Heat-bath dynamics of the 5-state Potts chain

Each site of an infinite chain has one of the colours a, b, c, d, e. A configuration's weight has a factor 2 for each pair of equal neighbours and 2 for each a. At rate 1 each site is redrawn given all the others. Bound the generator's gap Δ in equilibrium.

All bounds are rounded outwards (lower ones down, upper ones up). The percentage width comes from the printed bounds, as does the percentage after “at least”, which is rounded down.

Minus the generator is H = Σhᵢ, with projectors hᵢ = 1 − (conditional average over site i). In each context, with a dot for that site, the odds of a:b:c:d:e are
8:1:1:1:1 in a·a
4:2:1:1:1 in a·b b·a
4:1:2:1:1 in a·c c·a
4:1:1:2:1 in a·d d·a
4:1:1:1:2 in a·e e·a
2:4:1:1:1 in b·b
2:2:2:1:1 in b·c c·b
2:2:1:2:1 in b·d d·b
2:2:1:1:2 in b·e e·b
2:1:4:1:1 in c·c
2:1:2:2:1 in c·d d·c
2:1:2:1:2 in c·e e·c
2:1:1:4:1 in d·d
2:1:1:2:2 in d·e e·d
2:1:1:1:4 in e·e

Path coupling gives Δ ≥ κ if a one-site difference between two copies always heals faster, by κ, than it spreads. The difference heals at rate 1, and spreads at the total variation by which it shifts a neighbour's law. When the site beyond is a, b, c, d, e, that is:
difference | either side | worst total
a/b | 2/9, 2/9, 7/36, 7/36, 7/36 | 4/9
a/c | 2/9, 7/36, 2/9, 7/36, 7/36 | 4/9
a/d | 2/9, 7/36, 7/36, 2/9, 7/36 | 4/9
a/e | 2/9, 7/36, 7/36, 7/36, 2/9 | 4/9
b/c | 1/9, 7/36, 7/36, 1/8, 1/8 | 7/18
b/d | 1/9, 7/36, 1/8, 7/36, 1/8 | 7/18
b/e | 1/9, 7/36, 1/8, 1/8, 7/36 | 7/18
c/d | 1/9, 1/8, 7/36, 7/36, 1/8 | 7/18
c/e | 1/9, 1/8, 7/36, 1/8, 7/36 | 7/18
d/e | 1/9, 1/8, 1/8, 7/36, 7/36 | 7/18
So κ = 1 − 4/9 = 5/9.

H² is H plus anticommutators, and only nearby ones can be negative. They obey {hᵢ,hⱼ} ≥ −c(hᵢ + hⱼ), with c the largest canonical correlation below 1 between the two sites, given the rest. The leading cases, one for each nonzero value:
context | joint weights | c²
a··a | [[32,4,4,4,4], [4,2,1,1,1], [4,1,2,1,1], [4,1,1,2,1], [4,1,1,1,2]] | (81x − 1)³(81x − 4) = 0, x = 4/81
a··b | [[16,8,4,4,4], [2,4,1,1,1], [2,2,2,1,1], [2,2,1,2,1], [2,2,1,1,2]] | (72x − 1)²(34992x² − 2295x + 32) = 0, x = 0.0455
b··c | [[8,2,4,2,2], [4,4,4,2,2], [2,1,4,1,1], [2,1,2,2,1], [2,1,2,1,2]] | 0.0413
So c ≤ 2/9: H² ≥ (1 − 2c)H gives Δ ≥ 5/9.

The transfer matrix on a, b, c, d, e is [[4,1,1,1,1], [2,2,1,1,1], [2,1,2,1,1], [2,1,1,2,1], [2,1,1,1,2]]. From (x − 1)³(x² − 9x + 12) = 0 its top eigenvalue is (9 + √33)/2, with left vector (1, 0.4215, 0.4215, 0.4215, 0.4215) and right (1, 0.8431, 0.8431, 0.8431, 0.8431). Unrounded, these give P(a) = 0.41296, P(b) = 0.14676, P(c) = 0.14676, P(d) = 0.14676, P(e) = 0.14676.

Upper bounds. A test function Σₓe^(ikx)uₓ gives Δ ≤ f/S, its Dirichlet form over its variance, per site. Below, [w] is 1 where the string w occurs and 0 elsewhere. S is the Fourier sum of the covariances at all distances, and both come from unrounded values. The best few distinct bounds from each length of string, with k the best multiple of π/2 or π/3 for each u:
u | mean | covariance at distance 0, 1, … | k | S | f | Δ ≤
[a] | 0.413 | 0.242, 0.0535, 0.0118 | 0 | 0.380 | 0.220 | 0.579
[b] | 0.147 | 0.125, 0.0183, 0.00276 | 0 | 0.16835 | 0.11970 | 0.712
[a] − [b] | 0.266 | 0.489, 0.0986, 0.0205 | 0 | 0.738 | 0.449 | 0.609
[b] − [c] | 0 | 0.294, 0.0398, 0.00540 | 0 | 0.3856 | 0.2826 | 0.733
[aa] | 0.224 | 0.174, 0.0714, 0.0158 | 0 | 0.35703 | 0.27597 | 0.773
[bb] | 0.0398 | 0.0382, 0.00922, 0.00135 | 0 | 0.0598 | 0.0682 | 1.15
Optimizing u on 2, 3, 4 sites (20, 100, 500 parameters, 2 s) gives Δ ≤ 0.5788, 0.5786, 0.5786 at k = 0.

Lower bounds. Let εₘ be the least nonzero level of m consecutive terms with the worst fixed boundary. Terms more than 1 apart commute, so their products are ≥ 0, and ‖h‖ ≤ 1. Squaring the block and adding its translates, as Knabe did, then gives Δ ≥ (mεₘ − 1)/(m − 1). A semidefinite program also finds a γ for which H² − γH splits into positive m-term pieces and positive distant products, so Δ ≥ γ.
m | largest matrix | εₘ ≥ | that boundary | Knabe | unknowns in the program | γ | seconds
2 | 25 | 7/9 | a…a | 5/9 | 250 | 0.5724 | 0.3
3 | 125 | 0.6921 | a…a | 0.538 | – | not run | 0.2

So 0.5724 ≤ Δ ≤ 0.5786, a width of 1.1% of the upper bound. The level ε₃ exceeds Δ by at least 19%.